A trapped electron with 38 nuclei, in a field

An electron spin 1/2 has H = 800 Sᶻ + Σ A S·I (model values, MHz) with 6 × ³⁹K (I = 3/2, A = 30), 8 × ³⁵Cl (I = 3/2, A = 12) and 24 × ³⁹K (I = 3/2, A = 10). Bound the lowest energy E at M = Sᶻ + Σ Iᶻ = −81/2, 1/2 and 35/2.

Bounds are rounded outwards (lower ones down, upper ones up), and the pieces' minima and the coefficients in Hψ/ψ are rounded down. Gains and percentages come from the printed bounds.

A star of bonds has no sign problem, so by Perron–Frobenius each group's total spin K is maximal in the lowest state, K = (9, 12, 36). Give each a piece A S·K + βSᶻ − μm, with m = Sᶻ + Kᶻ. These sum to H − μM if Σβ = 800 + 2μ, and then E ≥ μM + the sum of their minima. Their lower Breit–Rabi levels are −A/4 − μm − ½√(A²(K+½)² + 2Aβm + β²), or AK/2 ± β/2 − μm in the stretched states m = ±(K+½). With μ = 0, β = (469, 201, 130) gives E ≥ −375.052 − 175.030 − 248.684 = −798.766 at every M.

Barta's bound is E ≥ min Hψ/ψ for any ψ > 0, with the off-diagonal elements made negative. View a group as 2K qubits with n up, and take ψ = Π zⁿ. To the diagonal energy, flip-flops add −Σ|A|z(2K − n)/2 with the electron up, and −Σ|A|n/(2z) with it down.

M = −81/2. The basis state Sᶻ = −1/2, Kᶻ = (8, −12, −36) gives E ≤ −(800 + 30×8 − 12×12 − 10×36)/2 = −268. With μ = −9 the minima are:
  A = 30, β = 197, at m = −3/2: −7.5 − 13.5 − ½√(285² − 17730 + 197²) ≥ −180.925
  A = 12, β = 168, at m = −19/2: −3 − 85.5 − ½√(150² − 38304 + 168²) ≥ −144.223
  A = 10, β = 417, at m = −61/2: −2.5 − 274.5 − ½√(365² − 254370 + 417²) ≥ −391.831
So E ≥ −180.925 − 144.223 − 391.831 + 364.5 = −352.479. With z = (1.5, 0.32, 0.25), Hψ/ψ is at least:
  electron up, Σn = 16: −528.08 + 37.5n₁ + 7.92n₂ + 6.25n₃, least at (0, 0, 16): −428.08
  electron down, Σn = 17: −13 − 25n₁ − 24.75n₂ − 25n₃, least at (17, 0, 0): −438
So E ≥ −438 by Barta. Diagonalizing 324 states certifies [−340.538, −340.537], with ⟨Kᶻ⟩ ≈ (−0.54, −9.24, −30.45).

M = 1/2. The basis state Sᶻ = −1/2, Kᶻ = (9, 12, −20) gives E ≤ −(800 + 30×9 + 12×12 − 10×20)/2 = −507. With μ = −4.5 the minima are:
  A = 30, β = 109, at m = 11/2: −7.5 + 24.75 − ½√(285² + 35970 + 109²) ≥ −162.386
  A = 12, β = 175, at m = 1/2: −3 + 2.25 − ½√(150² + 2100 + 175²) ≥ −118.250
  A = 10, β = 507, at m = −15/2: −2.5 − 33.75 − ½√(365² − 76050 + 507²) ≥ −316.529
So E ≥ −162.386 − 118.250 − 316.529 − 2.25 = −599.415. With z = (2.1, 2.1, 2.2), Hψ/ψ is at least:
  electron up, Σn = 57: −1648.4 + 46.5n₁ + 18.6n₂ + 16n₃, least at (0, 0, 57): −736.4
  electron down, Σn = 58: −13 − 22.143n₁ − 8.858n₂ − 7.273n₃, least at (18, 24, 16): −740.534
So E ≥ −740.534 by Barta. Diagonalizing 950 states certifies [−587.688, −587.687], with ⟨Kᶻ⟩ ≈ (5.73, 1.01, −5.85).

M = 35/2. The basis state Sᶻ = −1/2, Kᶻ = (9, 12, −3) gives E ≤ −(800 + 30×9 + 12×12 − 10×3)/2 = −592. With μ = −4 the minima are:
  A = 30, β = 97, at m = 15/2: −7.5 + 30 − ½√(285² + 43650 + 97²) ≥ −160.724
  A = 12, β = 172, at m = 7/2: −3 + 14 − ½√(150² + 14448 + 172²) ≥ −117.969
  A = 10, β = 523, at m = 3/2: −2.5 + 6 − ½√(365² + 15690 + 523²) ≥ −321.479
So E ≥ −160.724 − 117.969 − 321.479 − 70 = −670.172. With z = (2.5, 3.6, 4.5), Hψ/ψ is at least:
  electron up, Σn = 74: −2800.4 + 52.5n₁ + 27.6n₂ + 27.5n₃, least at (0, 2, 72): −765.2
  electron down, Σn = 75: −13 − 21n₁ − 7.667n₂ − 6.112n₃, least at (18, 24, 33): −776.704
So E ≥ −776.704 by Barta. Diagonalizing 941 states certifies [−657.866, −657.865], with ⟨Kᶻ⟩ ≈ (6.93, 4.78, 6.22).

Each bound's distance from the upper end of E's enclosure, relative to that end's gain below the basis state. The last two bounds optimize a log ψ that is quadratic in the n's:
M | gain | pieces | Barta | quadratic, lower | quadratic, upper
−81/2 | 72.537 | 16% | 134% | −341.63 (1.5%) | −340.534 (<0.01%)
1/2 | 80.687 | 15% | 189% | −593.74 (7.5%) | −587.676 (0.014%)
35/2 | 65.865 | 19% | 180% | −664.73 (10%) | −657.852 (0.020%)